Bound states of a network with two attractive vertices and four leads

The wires are BC, BD, DF of length 1; AB, AF, CE, EF of length 2. Half-infinite leads start at D (three of them) and F. A continuous ψ has the energy ∫ψ′² + Σαψ(vertex)², with α = −1 at A; α = −1/2 at E; α = 0 at F; α = 2 at B, C and D. Count the levels λ = −κ² below the continuum, and bound them.

Bounds on λ and κ are rounded outwards (lower ones down, upper ones up), and for the supersolution κ coth κℓ is rounded down and κ/sinh κℓ up. Percentages and factors come from the printed bounds, and are rounded up.

For given vertex values, named after the vertices, the least energy is approached with ψ linear on the wires and nearly constant on the leads:

9B²/2 + 7C²/2 + 4D² + E²/2 + 2F² − AB − AF − 2BC − 2BD − CE − 2DF − EF
= (7/2)(C − 2B/7 − E/7)² + 4(D − B/4 − F/4)² + (3/7)(E − B/3 − 7F/6)² + (47/12)(B − 6A/47 − 5F/47)² − (3/47)(A + 26F/3)² + (71/12)F².

With one negative square, there is exactly one negative level.

Cutting every wire at its midpoint lowers all levels, and forcing ψ = 0 at a vertex's neighbours raises the lowest. Either way, each attractive vertex is left at the centre of a star, whose κ solves one equation.

vertex | cut star | pinned star
A | κ[2 tanh(κ)] = 1, κ ≤ 0.772 | unbound: Σ1/ℓ = 1 ≥ 1
E | κ[2 tanh(κ)] = 1/2, κ ≤ 0.522 | unbound: Σ1/ℓ = 1 ≥ 1/2

So λ₁ ≥ −0.596. No pinned star binds, though the network does.

For given vertex values, the least energy plus κ²∫ψ² is a quadratic form. Its matrix Q has the diagonal α + κ×(leads) + Σκ coth κℓ and the off-diagonals −κ/sinh κℓ. At κ = 0.37, (κ coth κℓ, κ/sinh κℓ) is (1.045, 0.978) for ℓ = 1; (0.588, 0.458) for ℓ = 2. Rounded down and applied to (53, 7, 4, 4, 12, 13), Q gives

A: 0.176×53 − 0.458×(7 + 13) = 0.168
B: 4.678×7 − 0.458×53 − 0.978×(4 + 4) = 0.648
C: 3.633×4 − 0.978×7 − 0.458×12 = 2.19
D: 5.200×4 − 0.978×(7 + 13) = 1.24
E: 0.676×12 − 0.458×(4 + 13) = 0.326
F: 2.591×13 − 0.458×(53 + 12) − 0.978×4 = 0.001

Such a positive vector with no negative row (a supersolution) makes Q positive semidefinite, so λ₁ ≥ −0.1369. In general Q has one negative pivot for each level below −κ². Take the pivots from A to F.

At κ = 0.362 they are 0.169, 3.42, 3.35, 4.87, 0.606, 0.010, and at 0.361 the negative one is F's −0.012, so −0.13105 ≤ λ₁ ≤ −0.13032.

Against that upper bound, κ² of the deepest cut star overstates the binding energy by at most a factor of 4.6, and the supersolution, with κ set just above the numerical ground state's, overstates it by at most 5.1%.

With R the inverse of the zero-energy form's matrix, changing one α by −1/Rᵥᵥ makes that form singular, and a level passes through zero.

vertex | α | Rᵥᵥ | the count becomes
A | −1 | −211/71 | 0 for α ≥ −140/211 ≈ −0.664
B | 2 | 12/71 | 2 for α < −47/12 ≈ −3.92
C | 2 | 24/71 | 2 for α < −23/24 ≈ −0.958
D | 2 | 1/4 | 2 for α < −2
E | −1/2 | 174/71 | 2 for α < −79/87 ≈ −0.908
F | 0 | 12/71 | 2 for α < −71/12 ≈ −5.92